Handy–Bessis bounds for a linear rotor in the potential 25 cos θ + 3 cos⁴θ, with M = 0

A linear rigid rotor at an angle θ to a field has H = J² + V, with V = 25 cos θ + 3 cos⁴θ, in units of its rotational constant. Its angular momentum about the field is M = 0, and J is not truncated. Bound the lowest level of this sector, E₀.

Bounds, including derived ones, are rounded outwards (lower ones down, upper ones up). Widths and widening factors come from the printed numbers.

Let z = cos θ, with a prime for d/dz. The lowest state has no node, so μₜ = ∫zᵗψ dz are the moments of a positive measure. For a test function h, (H − E)h = R with
  R = (z² − 1)h″ + 2zh′ + (3z⁴ + 25z − E)h.
At E = E₀, ∫Rψ dz = 0. Taking h = zᵗ gives
  3μₜ₊₄ + 25μₜ₊₁ + [t(t + 1) − E]μₜ − t(t − 1)μₜ₋₂ = 0
With μ₀ = 1, in terms of E, μ₁, μ₂ and μ₃,
  μ₄ = (E − 25μ₁)/3
  μ₅ = (−2μ₁ + Eμ₁ − 25μ₂)/3
  μ₆ = (2 − 6μ₂ + Eμ₂ − 25μ₃)/3
  μ₇ = (−25E + 643μ₁ − 36μ₃ + 3Eμ₃)/9

Their Hankel matrix must be positive, also when weighted by 1 − z². For instance,
  μ₂μ₄ − μ₃² = (Eμ₂ − 25μ₁μ₂ − 3μ₃²)/3 ≥ 0
  μ₄μ₆ − μ₅² = (2E − 50μ₁ − 6Eμ₂ + E²μ₂ − 25Eμ₃ − 4μ₁² + 4Eμ₁² − E²μ₁² + 50μ₁μ₂ + 25Eμ₁μ₂ + 625μ₁μ₃ − 625μ₂²)/9 ≥ 0
Where that fails, some h has R > 0, which the integral above forbids at E₀. At E = −18.3,
  h = z² + 0.6z + 0.3
  h′ = 2z + 0.6
  h″ = 2
  R = 3z⁶ + 1.8z⁵ + 0.9z⁴ + 25z³ + 39.3z² + 19.68z + 3.49
R is positive for −1 < z < 1. As h > 0 too, the local energy E + R/h exceeds E, and E₀ > −18.3 (Barta).
At E = −16.7,
  h = z⁴ − z³ + 0.8z² − 0.43z + 0.137
  h′ = 4z³ − 3z² + 1.6z − 0.43
  h″ = 12z² − 6z + 1.6
  R = 3z⁸ − 3z⁷ + 2.4z⁶ + 23.71z⁵ + 12.111z⁴ − 8.7z³ − 4.59z² + 1.384z + 0.6879
R is positive for −1 < z < 1, with minimum 0.013 at z ≈ −0.891. Also h > 0, so E₀ > −16.7.
At E = −16.58,
  h = −z⁴ + 1.4z³ − 0.6z² + 0.65z − 0.06
  h′ = −4z³ + 4.2z² − 1.2z + 0.65
  h″ = −12z² + 8.4z − 1.2
  R = −3z⁸ + 4.2z⁷ − 1.8z⁶ − 23.05z⁵ − 1.76z⁴ + 25.012z³ + 14.702z² + 2.177z + 0.2052
R is positive for −1 < z < 1. Here h changes sign at z ≈ 0.0995. Kept only where h < 0, so that hR < 0, the test function is a trial state of energy below E, so E₀ < −16.58.
The table has the best bounds found as more moments are used, each with an exactly checked h. Diagonalization guides the search for E. The interval's width is relative to the first excitation energy in this sector, E₁ − E₀ ≈ 12.1.

moments up to | matrix size | E₀ | width | seconds
z⁴ | 3 | [−22.1, 28.2] | 4.2 | 0.04
z⁶ | 4 | [−17.9, −11.4] | 0.54 | 0.04
z⁸ | 5 | [−16.683, −16.59] | 0.0077 | 0.04
z¹⁰ | 6 | [−16.666, −16.636] | 0.0025 | 0.04
z¹² | 7 | [−16.65025, −16.64984] | 3.4×10⁻⁵ | 0.05
z¹⁴ | 8 | [−16.650030, −16.649957] | 6.0×10⁻⁶ | 0.06
z¹⁶ | 9 | [−16.6499953, −16.6499939] | 1.2×10⁻⁷ | 0.08

With moments up to z⁸: leaving out the matrix weighted by 1 − z² widens the interval to [−16.683, −15.3], by a factor of 15.

E₀ is concave in the coefficient of z⁴ in V, with slope ⟨z⁴⟩. The same method gives E₀ ≥ −17.23538 at 2 and E₀ ≥ −16.076226 at 4. The chords to E₀ ≤ −16.6499939 at 3 put ⟨z⁴⟩ in [0.573, 0.586], and diagonalization gives 0.580.

Let E* be the lowest level for M = 1. With test functions (1 − z²)^(1/2) h,
  R = (z² − 1)h″ + 4zh′ + (3z⁴ + 25z + 2 − E)h
  3μₜ₊₄ + 25μₜ₊₁ + [(t + 1)(t + 2) − E]μₜ − t(t − 1)μₜ₋₂ = 0
  μ₄ = (−2 + E − 25μ₁)/3
  μ₅ = (−6μ₁ + Eμ₁ − 25μ₂)/3
  μ₆ = (2 − 12μ₂ + Eμ₂ − 25μ₃)/3
At E = −10.36,
  h = z⁴ − z³ + 1.2z² − 0.68z + 0.205
  h′ = 4z³ − 3z² + 2.4z − 0.68
  h″ = 12z² − 6z + 2.4
  R = 3z⁸ − 3z⁷ + 3.6z⁶ + 22.96z⁵ + 15.975z⁴ − 0.36z³ − 2.168z² + 0.0002z + 0.1338
R is positive for −1 < z < 1, with minimum 0.0045 at z ≈ −0.427. Also h > 0, so E* > −10.36.
At E = −10.2,
  h = −z⁴ + 1.7z³ − 1.3z² + 0.98z − 0.21
  h′ = −4z³ + 5.1z² − 2.6z + 0.98
  h″ = −12z² + 10.2z − 2.6
  R = −3z⁸ + 5.1z⁷ − 3.9z⁶ − 22.06z⁵ + 1.67z⁴ + 18.84z³ + 7.64z² + 0.426z + 0.038
R is positive for −1 < z < 1, with minimum 0.020 at z ≈ −0.602. Here h changes sign at z ≈ 0.291, so E* < −10.2.
Moments up to z¹⁶ put E* in [−10.3067628, −10.3067612], and E* − E₀ in [6.3432311, 6.3432341].